Moment hierarchy for a compass-type model on a partly bond-decorated star lattice, K = (0.4, 1)

Spins 1/2 with Pauli matrices σ = (X, Y, Z) sit on the infinite star lattice with an extra site on each bond of one kind. Its 2D cell has twelve sites (A1 to A6, B1 to B6), and A4(−1,1) is A4 shifted by (−1,1) cells. Each cell's 15 bonds form two symmetry classes:
class 1, K₁ = 0.4: x-bonds A1–B1, A2–B2, A3–B5, A4–B3, A5–B4, A6–B6; y-bonds A1–B4, A2–B3, A3–B1, A4–B6, A5–B5, A6–B2 (making hexagons)
class 2, K₂ = 1: z-bonds A1–A2, A3–A4(−1,1), A5–A6(0,1) (original bonds, making dimers)
H = Σ K σᵞᵢσᵞⱼ counts each bond once. Here γ is the bond's own axis. Bound the ground-state energy per site, e.

Bounds and proved ranges are rounded outwards (lower ends down, upper ends up), and a tiny safety margin can shift even round values. Gaps and percentages come from the printed numbers.

Let k₁, k₂ be the means of ⟨σᵞσᵞ⟩ over each class. Then e = 0.4 k₁ + 0.25 k₂. A symmetry that permutes the bonds' axes permutes X, Y and Z with them, by a rotation that includes time reversal if the permutation is odd. Squares give a first bound. Products are symmetrized, so that anticommuting strings cancel, and a string outside H is bounded by ±1.
Call A1 site 0 and B1, B4, A2 sites 1 to 3, with T₁ = X₀X₁+Y₀Y₂ and T₂ = Z₀Z₃. For V = 1.5 + 0.8 T₁ + T₂,
  0 ≤ V² = 2.25 + 2.4 T₁ + 3T₂ + 0.64 T₁² + 1.6 T₁T₂ + T₂².
On average T₁ = 2k₁, T₂ = k₂, T₁² = 2, T₁T₂ = 0 and T₂² = 1, so 4.8 k₁ + 3k₂ ≥ −4.53.
Multiplying by 1/12 gives e ≥ −0.3775.

Any state bounds e from above. These repeat a unit along the given cell vectors, perhaps with commuting or disjoint gates on top, so that interval arithmetic can evaluate them on the infinite lattice.
optimized unit | repeated by | e ≤
twelve unentangled spins | (1,0) (0,1) | −0.29 + 10⁻⁶
twelve spins with 15 commuting gates exp(−iθSᶻSᶻ), one a bond, in local axes | (1,0) (0,1) | −0.3494
two 12-site clusters | (1,0) (1,−2) | −0.3627
one 12-site cluster joined by two 4-site gates | (1,0) (0,1) | −0.3642

The matrix ⟨P†Q⟩ over any list of operators is positive semidefinite in every state. A ground state averaged over symmetries keeps its energy, so entries can be equated under translations and 12 point operations, and many vanish or coincide by spin symmetries and time reversal. Optimizing over the remaining entries, or moments, is a semidefinite program, whose dual certificate is verified in interval arithmetic. Lists are centred on A1 and B1, with 1 included, and reach is the sum of an operator's sites' distances from the centre, in bonds. For example, with A1, B1, B4, A2 as sites 0 to 3, the matrix's real part includes
P \ Q | X₀ | X₁ | iY₀Z₃ | iZ₀Y₂
X₀ | 1 | k₁ | −k₂ | k₁
X₁ | k₁ | 1 | 0 | 0
iY₀Z₃ | −k₂ | 0 | 1 | 0
iZ₀Y₂ | k₁ | 0 | 0 | 1

rung | operators added (how many at each centre) | moments | e ≥ | relative gap to −0.3642 | uncertified k₁, k₂ | seconds
1 | X, Y, Z to reach 1 (12+9); H's own bond strings to reach 1 (3+2) | 2 | −0.3775 | 3.7% | −0.53, −0.66 | <0.1
2 | X, Y, Z to reach 8 (204+186); H's own bond strings to reach 15 (73+69) | 205 | −0.3775 | 3.7% | −0.53, −0.66 | 0.1
3 | other Pauli strings on bonds to reach 15 (584+552) | 209 | −0.3775 | 3.7% | −0.53, −0.66 | 0.2
4 | products of spins two steps apart to reach 14 (900+828) | 212 | −0.3775 | 3.7% | −0.53, −0.66 | 0.2
5 | three-spin products to reach 23 (2808+2754) | 685 | −0.3702 | 1.6% | −0.49, −0.70 | 1
Three-spin products live on connected triples.

Starting from rung 5's −0.3702, each group of operators is either dropped or extended by one shell:
operators | e ≥ if dropped | next reach (how many) | moments | e ≥ if extended
X, Y, Z | −0.3702 | not run | – | –
H's own bond strings | −0.3707 | not run | – | –
other Pauli strings on bonds | −0.3702 | not run | – | –
products of spins two steps apart | −0.3702 | not run | – | –
three-spin products | −0.3775 | not run | – | –
Dropping three-spin products costs most, 0.0073 or 122% of that rung's gap.

Rung 5 raises the −0.3775 worked out above to −0.3702, with a separate certificate that isn't printed. So −0.3702 ≤ e ≤ −0.3642, which is 0.0742 to 0.0802 below the unentangled state's −0.29. Diagonalizing 12 sites with periods (1,0) (0,1) gives an uncertified −0.3707, which the lower bound rules out for the infinite lattice. Minimizing and maximizing a mean under rung 5 and e ≤ −0.3642 bounds it too.
symmetry-averaged mean | rung 5, uncertified | best trial state | proved range
k₁ | −0.490 | −0.472 | −0.562 to −0.403
k₂ | −0.696 | −0.702 | −0.811 to −0.558

At other values of K₁, rung 5 and a state with commuting gates, its repeating unit and angles chosen afresh for each row, give these bounds, beside the rung's uncertified means:
K₁ | e ≥ | e ≤ | relative gap | k₁ | k₂
−0.2 | −0.2860 | −0.2786 | 2.7% | 0.33 | −0.88
0 | −0.2501 | −0.2499 | 0.080% | 0.00 | −1.00
0.2 | −0.2860 | −0.2786 | 2.7% | −0.33 | −0.88
0.6 | −0.4766 | −0.4414 | 8.0% | −0.56 | −0.55
0.8 | −0.5935 | −0.5569 | 6.6% | −0.60 | −0.45
1.2 | −0.8416 | −0.7888 | 6.7% | −0.63 | −0.32